21 particles with the Coulomb repulsion 1/r in a periodic 3D cell

21 identical classical particles lie in a periodic cell of volume 21, which is a cube. They and their images interact by v(r) = 1/r, in a uniform neutralizing background. Enclose e₀, the least value of the energy per particle e.

Bounds are rounded outwards (lower ones down, upper ones up). Gaps come from the printed bounds.

The edges are 2.759, 2.759, 2.759, and the wave exp(2πik·x) with indices (n₁ n₂ n₃) has k² = q/7.612, where q = n₁² + n₂² + n₃². Take Ewald's split v = s + w with s = erfc(√π r)/r, and let a hat denote the Fourier transform. Then e = b + ½ Σ s(r) + ½ Σ m ŵ(k). The first sum is over a particle's partners and images, averaged over particles, and the second over k ≠ 0, with m = |Σ exp(2πik·x)|²/441. The constant is b = [−ŝ(0) − w(0)]/2 = −1.5. Both sums are nonnegative, and a particle's own images give 5.07×10⁻¹², so e₀ ≥ −1.5000.

A Bravais lattice fits if its reciprocal basis has integer indices with determinant ±21. The best found are:
basis | q | first three r (partners) | ½ Σ s | ½ Σ m ŵ | e, at most
(2 −1 −2) (1 2 −2) (1 0 3) | 9, 9, 10 | 1.059 (4), 1.13 (4), 1.182 (2) | 0.02740 | 0.03002 | −1.4425
(1 −1 −2) (2 2 −1) (2 −1 2) | 6, 9, 9 | 0.929 (2), 0.956 (2), 1.182 (2) | 0.0439 | 0.0507 | −1.4054
(2 −1 1) (2 2 1) (1 −1 −3) | 6, 9, 11 | 0.881 (2), 1.067 (2), 1.138 (2) | 0.04513 | 0.05079 | −1.4040
(1 −1 −2) (2 1 2) (1 −3 1) | 6, 9, 11 | 0.881 (2), 1.034 (2), 1.197 (2) | 0.0457 | 0.0510 | −1.4033
None of 304 numerical descents beats the first.

Following Delsarte and Yudin, move a function g(x) = Σ g_k cos(2πk·x)/21 from the first sum to the second. Both stay nonnegative if g lies below s summed over images and g_k ≥ −ŵ(k), and the bound rises by [g₀ − g(0)]/2. Linear programs find g, and Taylor bounds on boxes prove the inequality. Gaps are relative to the 0.0575 between b and the upper bound. Unused waves have g_k = 0, so their ½ Σ m ŵ is dropped, which is listed for the best trial on the same scale. The relaxed (dual) optimum can give an unused wave an impossible m ≤ −0.002, and the first with k² < 5.5 is named.
q up to | waves | lower bound | gap | dropped | violated | seconds
2 | 18 | −1.4967 | 94% | 52% | m(1 1 1) = −0.62 | 0.2
5 | 56 | −1.4784 | 62% | 52% | m(2 1 1) = −0.084 | 0.3
9 | 122 | −1.4622 | 34% | 18% | m(3 2 1) = −0.0097 | 0.4
18 | 340 | −1.4463 | 6.6% | under 0.1% | m(3 3 1) = −0.12 | 0.4
27 | 618 | −1.4460 | 6.1% | under 0.1% | m(5 2 2) = −0.020 | 1.5
37 | 948 | −1.4459 | 5.9% | under 0.1% | m(6 1 1) = −0.029 | 1.4
So −1.4459 ≤ e₀ ≤ −1.4425.

Some waves of the best certificate, with m averaged over those related by symmetry (uncertified; 0 means zero within the solvers' tolerance):
indices | number | q | k | ŵ | ŵ + g_k | m, relaxed | m, trial
(1 0 0) | 6 | 1 | 0.362 | 1.60 | 1.63 | 0 | 0
(1 1 0) | 12 | 2 | 0.513 | 0.531 | 0.538 | 0 | 0
(1 1 1) | 8 | 3 | 0.628 | 0.234 | 0.228 | 0 | 0
(2 0 0) | 6 | 4 | 0.725 | 0.116 | 0.104 | 0 | 0
(2 1 0) | 24 | 5 | 0.810 | 0.0615 | 0.0482 | 0 | 0
(2 1 1) | 24 | 6 | 0.888 | 0.0339 | 0.0205 | 0 | 0
(2 2 0) | 12 | 8 | 1.025 | 0.0111 | 0.0018 | 0 | 0
(2 2 1) | 24 | 9 | 1.087 | 0.00656 | 0 | 0.20 | 0.25
(3 0 0) | 6 | 9 | 1.087 | 0.00656 | 3.3×10⁻⁵ | 0 | 0
(3 1 0) | 24 | 10 | 1.146 | 0.00391 | 0 | 0.18 | 0.17
(3 1 1) | 24 | 11 | 1.202 | 0.00235 | 0 | 0.12 | 0.083
(2 2 2) | 8 | 12 | 1.256 | 0.00143 | 0 | 0.11 | 0
(3 2 0) | 24 | 13 | 1.307 | 0.000871 | 0 | 0.017 | 0
(4 1 1) | 24 | 18 | 1.538 | 7.99×10⁻⁵ | 0.00024 | 0 | 0.083
Over all waves, and from unrounded values, the trial's ½ Σ (ŵ + g_k) m is 16% of the gap, with 7% from (4 1 1), and its pairs' s − g is the rest.

The infinite bcc crystal has e = −1.4442. That lies within the enclosure, so no frustration is proved.